The saturation field of the Hubbard model with exchange on the honeycomb lattice

Spin-½ electrons move on an infinite two-dimensional lattice with sites A and B in each cell. Each cell's bonds, with the far end's cell offset in brackets, are A–B, B–A(1,0), B–A(0,1). Each site has three bonds.

  H = Σ_bonds [−t T_ij + J S_i·S_j] + Σ_sites (U/2) q_i²,

with T_ij = Σ_σ (c†_iσ c_jσ + h.c.), q_i = n_i − 1 and S_i the spin at i. Here t = 1, J = 0.4 and U = 12. There is n = 1 electron per site. A field adds −ω times the total Sᶻ. What is the least ω = ω_c at which the state with all spins up is a ground state?

Bounds are rounded outwards (lower ones down, upper ones up), and Lanczos's values of Δ up. Percentages come from the printed bounds.

A lower bound on ω_c. The polarized state cannot hop, and is an eigenstate of H with energy 0.15 per site. If one flipped spin changes H by Δ, a dilute gas of them wins for ω < −Δ. Apply S⁻_A − S⁻_B, summed over the cells R with phase exp(ik·R) at k = (0, 0). Lanczos's recursion from this state has the diagonal elements −1.2, 11.5, 11.4, 11.4, 11.4 and squared couplings 12, 8, 12, 20/3. Two vectors give Δ = 5.15 − √(40.3225 + 12) ≤ −2.0834, and further ones −2.1209, −2.1237 and −2.1238.
A larger basis has every configuration, up to translation, that H reaches in a few steps from a flip within one site. With 128 of them, the lowest Δ is about −2.124 at k = (0, 0), −1.866 at (0, π/2), −1.442 at (0, π), −1.786 at (π/3, −π/3), −1.092 at (2π/3, −2π/3), −1.694 at (2π/3, 2π/3) and −1.442 at (π, π/2). At k = (0, 0) the proved bounds are:
steps | configurations | ω_c is at least
1 | 8 | 2.0834
2 | 20 | 2.1209
3 | 38 | 2.1237
4 | 62 | 2.1238
Going on to 470 configurations adds nothing at this precision.
The flip can also fall apart. A hole at k = (0, 0) changes H by at most 2.7000, and a distant down electron at k = (0, 0) by at most 2.7000, which together prove nothing.

An upper bound. Spread the terms of one cell of H − ωSᶻ over equivalent places in a cluster operator h. The whole is then a positive sum of symmetric copies of h, so if all spins up is lowest in each, it is an exact ground state. The table has the least ω for which this was proved, with each type of term's total shared equally and with the shares optimized. All sites are equivalent. Sites are named by position, so B10 is site B of cell (1,0).
row | sites | bonds | equal weights | optimized | excess over 2.1238 | seconds
(a) | A00 B00 | 1 | 3.560 | 3.560 | 68% | <0.1
(b) | A00 B00 A01 | 2 | 3.468 | 2.788 | 31% | <0.1
(c) | A00 B00 A01 A10 | 3 | 3.852 | 2.411 | 14% | <0.1
(d) | A01 B01 A10 B10 A11 | 4 | 3.196 | 2.557 | 20% | 0.3
(e) | A00 B00 A01 B01 A10 | 4 | 3.663 | 2.343 | 10% | 0.4
(f) | B00 A01 B01 A10 B10 A11 | 6 | 2.545 | 2.545 | 20% | 0.4
(g) | A01 B01 A02 B10 A11 B11 | 5 | 3.771 | 2.260 | 6.4% | 0.5
(h) | A00 B00 A01 B01 A10 B10 A11 | 7 | 2.804 | 2.303 | 8.4% | 3
(i) | A01 B01 A02 B02 B10 A11 B11 | 6 | 3.675 | 2.241 | 5.5% | 3

Row (a), with sites numbered from 1 as listed, has bonds 12. At ω = 3.56, take
  h = −3 T_12 + 1.2 S_1·S_2 + 12(q_1² + q_2²)/2 − 7.12(Sᶻ_1 + Sᶻ_2)/2.
All spins up has −3.26. With Sᶻ lower by ½, 1, 3/2, … the lowest levels exceed that by about 4.48, 0.0008, 8.04, 7.12. So ω_c ≤ 3.56.

Row (b) has bonds 12 23. At ω = 2.79, take
  h = −3(T_12 + T_23)/2 + 1.2(S_1·S_2 + S_2·S_3)/2 + 1.906(q_1² + q_3²)/2 + 10.094 q_2² − 2.791(Sᶻ_1 + Sᶻ_3)/2 − 2.789 Sᶻ_2.
All spins up has −2.49. The levels exceed that by about 1.06, 0.002, 1.35, 1.08, 5.17, 5.58. So ω_c ≤ 2.79. The table's 2.788 has a separate certificate, not shown, with less rounded coefficients.

Row (e) has bonds 12 23 25 34. At ω = 2.35, take
  h = −1.636(T_12 + T_25)/2 − 1.078 T_23 − 0.286 T_34 − 0.614(S_1·S_2 + S_2·S_5)/2 − 0.415 S_2·S_3 + 2.229 S_3·S_4 + 1.219(q_1² + q_5²)/2 + 9.6 q_2² + 1.761 q_3² − 0.58 q_4² − 0.002(Sᶻ_1 + Sᶻ_5)/2 − 0.001 Sᶻ_2 − 2.35 Sᶻ_3 − 2.347 Sᶻ_4.
All spins up has −2.05. The levels exceed that by about 0.001, 0.003, 0.007, 0.006, 0.01, 0.01, 0.02, 0.03, 2.35, 4.70. So ω_c ≤ 2.35. The table's 2.343 has a separate certificate.

Row (g) has bonds 12 23 25 45 56. At ω = 2.27, take
  h = −1.883(T_12 + T_23 + T_45 + T_56)/4 − 1.117 T_25 − 0.662(S_1·S_2 + S_2·S_3 + S_4·S_5 + S_5·S_6)/4 + 1.862 S_2·S_5 + 1.22(q_1² + q_3² + q_4² + q_6²)/4 + 10.78(q_2² + q_5²)/2 − 0.003(Sᶻ_1 + Sᶻ_3 + Sᶻ_4 + Sᶻ_6)/4 − 4.537(Sᶻ_2 + Sᶻ_5)/2.
All spins up has −1.97. The levels exceed that by about 0.25, 0.003, 0.23, 0.007, 0.24, 0.01, 0.26, 0.03, 0.32, 0.07, 4.71, 4.54. So ω_c ≤ 2.27. The table's 2.260 has a separate certificate.

Row (i) is best, and equal weights reach only 2.545. Result: 2.1238 ≤ ω_c ≤ 2.241. So no larger complex can lie more than 0.1172 per flip below the best of the trial states. The upper bound comes from row (i), by a separate certificate that is not shown.